The head of the 2 ← 0 band of ²³Na³¹P⁻

For the ⁴Σ⁻ state of ²³Na³¹P⁻, with electron spin ignored, let ρ = r/(2.825 Å) > 0 be the scaled bond length and z = 1 − 1/ρ. At rotational quantum number J, in cm⁻¹,

H_J = 0.1601(−d²/dρ² + J(J + 1)/ρ²) + V, V = 66100z² − 86000z³ − 32000z⁴ − 157000z⁵ + 1200000z⁶.

The constant B = 0.1601 belongs to the reduced mass 13.196 u. V was fitted to B3LYP/def2-TZVPPD energies from 2.45 to 3.54 Å (rms error 1 cm⁻¹ about its unrounded minimum) and made to keep a single well outside that range; the rounded numbers define H_J.

Its eigenvalues are E(v, J), v = 0, 1, …. The R branch has lines R(J) = E(2, J + 1) − E(0, J). Find a J at which they stop rising and turn back, and prove it. All claims are about this model, not about experiment.

Bounds, including derived ones, are rounded outwards (lower ones down, upper ones up). Widths come from the rounded bounds, not all of which are printed.

An uncertified grid solution has rotational constants B₀ = 0.159234 and B₂ = 0.155731. With m = J + 1 the lines are then near 401.14 + 0.314965m − 0.003503m², highest at J ≈ 44.0. The centrifugal term −4Dm³, with D = 0.1601²/66100 = 3.88×10⁻⁷, moves this to 42.7, and the grid's own lines peak at J = 42. A proof needs opposite signs for

R(42) − R(41) = E(2, 43) − E(2, 42) − E(0, 42) + E(0, 41),
R(43) − R(42) = E(2, 44) − E(2, 43) − E(0, 43) + E(0, 42).

Upper bounds alone decide neither. Sharp lower bounds up to v = 2 need a rough one on v = 3. Sturm's theorem gives V ≥ 42700z² on z < 1. This Kratzer potential has the exact levels 42700·(1 − g/n²), with g = 42700/0.1601 = 266708.307 and n = v + ½ + √(g + (J + ½)²). Hence E(3, 41) ≥ 841.4 (n = 521.602844), E(3, 42) ≥ 854.4 (n = 521.683903), E(3, 43) ≥ 867.7 (n = 521.766878) and E(3, 44) ≥ 881.3 (n = 521.851770).

At J = 43, the 3 functions ρ^(628.9 + k) exp(−620ρ), k = 0, 1, 2, have Ritz values θ = 402.363, 601.469, 797.187, rounded up. The residuals (H − θᵢ)φᵢ of the Ritz vectors have the Gram matrix

G ≈ [22.864, −10.218, 2.7527; −10.218, 92.958, −37.137; 2.7527, −37.137, 221.67].

The distances to 867.7 are d = 465.34, 266.23, 70.514. Lehmann's lower bounds are the eigenvalues of the matrix form of Temple's formula,

θᵢδᵢⱼ − Gᵢⱼ/√(dᵢdⱼ) ≈ [402.313, 0.029, −0.015; 0.029, 601.119, 0.271; −0.015, 0.271, 794.042],

namely E(0, 43) ≥ 402.312, E(1, 43) ≥ 601.118 and E(2, 43) ≥ 794.042.

The table's first two rows take their upper bounds from ρ^628.9 to ρ^630.9, times exp(−620ρ), and each later row adds one power at either end. Widths of enclosures are relative to 2B = 0.3202, the spacing of lines near the band's origin. Bounds that are not printed are kept to 7 decimals. Lehmann's times leave out optimizing the Kratzer potential and the exponents.

lower bounds | width of E(0, 43) | width of E(2, 43) | R(42) − R(41) | R(43) − R(42) | time
Kratzer | 6200% | 28200% | [−111, 111] | [−110, 111] | 200 ms
Lehmann, 3 functions | 16% | 982% | [−3.3, 3.3] | [−3.3, 3.2] | 30 ms
Lehmann, 5 functions | 0.027% | 946% | [−3.1, 3.1] | [−3.1, 3.1] | 30 ms
Lehmann, 7 functions | 0.0012% | 2.8% | [−0.002, 0.017] | [−0.010, 0.009] | 30 ms
Lehmann, 9 functions | 6.2×10⁻⁵% | 0.087% | [0.00676, 0.00729] | [−0.00081, −0.00020] | 30 ms
Lehmann, 11 functions | 3.1×10⁻⁵% | 0.0052% | [0.007029, 0.007063] | [−0.000507, −0.000472] | 40 ms
Lehmann, 13 functions | 3.1×10⁻⁵% | 3.1×10⁻⁵% | [0.0070458, 0.0070463] | [−0.0004899, −0.0004894] | 50 ms

Both signs are first decided with 9 functions. The last row gives

J | E(0, J) | E(2, J + 1) | R(J)
41 | [375.4951366, 375.4951367] | [783.5466657, 783.5466659] | [408.0515290, 408.0515293]
42 | [388.7552887, 388.7552888] | [796.8138639, 796.8138640] | [408.0585751, 408.0585753]
43 | [402.3254443, 402.3254444] | [810.3835298, 810.3835300] | [408.0580854, 408.0580857]

So the R branch of ²³Na³¹P⁻ turns back at J = 42, about 6.92 cm⁻¹ above the band's origin. The rigid estimate 44.0 is 2 lines too late, and the corrected one, 42.7, is 1 line too late.

Gaps and ratios use the printed bounds unless stated. Intermediate decimals and uncertified values are each rounded from full precision, but the formula for the lines and both estimates of J use the printed constants.